Second-order bounds on the valence s population of As in AsH₂Cl

AsH₂Cl has the mirror plane yz, with z pointing from As to Cl and the AsH₂ bisector tilted by ω from −z towards +y. It has As–H = 1.54 Å, As–Cl = 2.22 Å, ∠HAsH = 91° and ω = 82°. Ĥ is the Coulomb Hamiltonian of 14 electrons (38 more are frozen) in 10 orbitals: 15a′² 16a′² 6a″² 17a′² 18a′² 7a″² 19a′² of Hartree–Fock (RHF) in cc-pVDZ, and the 3 virtual combinations closest to the STO-3G space. Its rounded integrals define a finite-basis problem, not the continuum one. Energies are in Eh, with totals counted from E(RHF) = −2694.849 Eh. The Fock levels are 15a′ −1.083 (87% on Cl), 16a′ −0.823 (63% on As), 6a″ −0.536 (44% on H), 17a′ −0.522 (56% on Cl), 18a′ −0.473 (80% on Cl), 7a″ −0.441 (82% on Cl), 19a′ −0.388 (57% on As), 20a′ 0.168 (69% on As), 8a″ 0.290 (56% on As) and 21a′ 0.394. Percentages are uncertified weights of orbitals on sets of like atoms and, below, of vectors in excitations i → a of the RHF determinant (only the largest are listed).

ψ is the lowest of 2528 ¹A′ states (in Cs), and A is the valence s population of As, the number of electrons in that atomic orbital. Operators are projected on these states. Atomic orbitals are the valence STO-3G functions, projected on the active orbitals and Löwdin-orthogonalized. Enclose ⟨A⟩ in ψ with a width quadratic in the error of the trial states φ: the normalized Møller–Plesset wavefunctions through a given order. A sharp floor under the second level may be used. Bounds are rounded outwards. Widths are taken from the printed bounds; other table entries, intermediate steps and diagnostics use unrounded values.

As exceptions, shares of the width and ratios quoted in the text come from the printed numbers. The bound s on the sine of φ's angle to ψ is rounded up.

The one-electron matrix of A has the rounded eigenvalues 0 (×9), 1. Filling the unrounded ones from either end with 7 pairs gives A₋ = 0 ≤ A ≤ A₊ = 2. The second ¹A′ level (80% 19a′ → 20a′), rounded down, is β = 0.218. A verified Cholesky factorization of Ĥ − β plus a rank-one term proves that only ψ lies below it (this step needs the whole matrix, and is not timed below). Let E and a be the means in φ, r = (Ĥ − E)φ, σ = ‖r‖ and f = (A − a)φ. By Temple and Eckart, the sine of φ's angle to ψ is at most s = σ/√(σ² + (β − E)²).

For x ⊥ φ, subtracting [Ĥ, |x⟩⟨φ| − |φ⟩⟨x|] from A leaves ⟨A⟩ unchanged since ψ is an eigenstate (the hypervirial theorem). In φ, the mean becomes a′ = a − 2⟨r, x⟩ and the spread ρ = ‖f − Kx‖, where K is Ĥ − E projected off φ. Splitting ψ along and across φ then puts ⟨A⟩ between a′ ∓ 2sρ + s²(A∓ − a′ ∓ 2σ‖x‖), and solving Kx ≈ f removes the term linear in s.

Order 4 has E = −0.0501 and σ = 0.008164, so s = 0.008164/√(0.008164² + 0.2681²) ≈ 0.0305. It has a = 1.73229, ‖f‖ = 0.4811 and ⟨r, f⟩ = −0.000464. On f, K has mean 0.89200 and root mean square 0.94624, so the best multiple is x = (0.89200/0.94624²) f = 0.996 f, with ρ = 0.4811×√(1 − (0.89200/0.94624)²) ≈ 0.161. With x minimizing ρ among m vectors f, Kf, …:
m | ms | ρ | ‖x‖ | a′ | 2sρ | lower | upper
0 | – | 0.481 | 0 | 1.73229 | 0.0293 | 1.701 | 1.762
1 | 15 | 0.161 | 0.479 | 1.73322 | 0.00977 | 1.721 | 1.744
2 | 33 | 0.0733 | 0.588 | 1.73371 | 0.00446 | 1.727 | 1.739
4 | 54 | 0.0266 | 0.644 | 1.73414 | 0.00162 | 1.7309 | 1.7361
8 | 83 | 0.00805 | 0.661 | 1.73422 | 0.000490 | 1.7321 | 1.7350
16 | 130 | 0.000496 | 0.665 | 1.73423 | 3.02×10⁻⁵ | 1.7325 | 1.7346
32 | 210 | 6.08×10⁻⁷ | 0.665 | 1.73423 | 3.70×10⁻⁸ | 1.7326 | 1.7345

At m = 16 the bounds are 1.73423 − 3.02×10⁻⁵ − 0.000927×(1.734 + 0.011) and 1.73423 + 3.02×10⁻⁵ + 0.000927×(0.266 + 0.011). The two terms in ρ are then 2.9% of the width, against 96% at m = 0. The last x is 36% 16a′ → 21a′, 26% 19a′ → 21a′ and 10% 19a′ → 20a′, and its largest contributions to a′ − a are 0.00042 (19a′ → 21a′), 0.00026 (16a′ → 21a′) and 0.00017 (6a″ 19a′ → 8a″ 21a′).

Diagonalization gives 1.73422, from which these errors are counted. Each row uses the first m within 15% of its best width (before clipping to A's range), and the last column divides its width by 0.00899, the distance from RHF's 1.72523 to the uncertified true 1.73422 (A₋ or A₊ marks a bound no better than that):
φ | dimension | σ | s | error of a | of the last a′ | width at m = 0 | m used | lower | upper | relative width
RHF | 1 | 0.238 | 0.738 | −0.0090 | 0.0070 | 2.0 | 2 | 0.4 | A₊ | 180
order 1 | 136 | 0.0858 | 0.313 | −0.012 | 0.00058 | 0.75 | 8 | 1.54 | 1.78 | 27
order 2 | 1528 | 0.0372 | 0.139 | −0.0071 | 6.7×10⁻⁵ | 0.31 | 8 | 1.697 | 1.743 | 5.1
order 3 | 2528 | 0.0173 | 0.0644 | −0.0038 | 1.0×10⁻⁵ | 0.14 | 16 | 1.7268 | 1.7355 | 0.97
order 4 | 2528 | 0.00816 | 0.0305 | −0.0019 | 2.0×10⁻⁶ | 0.061 | 16 | 1.7325 | 1.7346 | 0.23
order 6 | 2528 | 0.00193 | 0.00719 | −0.00046 | 1.2×10⁻⁷ | 0.015 | 16 | 1.73412 | 1.73425 | 0.014

From order 1 to order 6, s falls 44-fold, the plain width 50-fold and the corrected one 1800-fold. The RHF value, 1.725227, is first excluded by order 3, and order 6 proves that correlation in this space raises ⟨A⟩ by 0.00889 to 0.00903. Of the uncertified shift, 0.00899, changes of occupation (chiefly 6a″ −0.024, 17a′ −0.022, 20a′ +0.033, 8a″ +0.034 and 21a′ +0.028) supply −0.00560. The other 0.01459 is off-diagonal, A_pq times the density matrix, with its largest terms from 19a′–21a′ (2×0.125×0.0211 ≈ 0.0053), 16a′–21a′ (2×0.270×0.00917 ≈ 0.0050) and 16a′–19a′ (2×0.281×0.00399 ≈ 0.0022).

Changing As–Cl from 2.22 Å, with new orbitals, order 6 gives:
As–Cl | RHF | range | s | m | ρ | a′ | lower | upper
1.90 Å | 1.6675 | [0, 2] | 0.0040 | 16 | 0.00017 | 1.676214 | 1.676186 | 1.676221
2.60 Å | 1.7601 | [0, 2] | 0.018 | 16 | 0.00095 | 1.76807 | 1.76746 | 1.76818
3.00 Å | 1.7771 | [0, 2] | 0.051 | 16 | 0.0011 | 1.7832 | 1.7785 | 1.7839
3.60 Å | 1.7883 | [0, 2] | 0.22 | 8 | 0.0076 | 1.791 | 1.708 | 1.805

So ⟨A⟩ rises at each step up to 3.00 Å.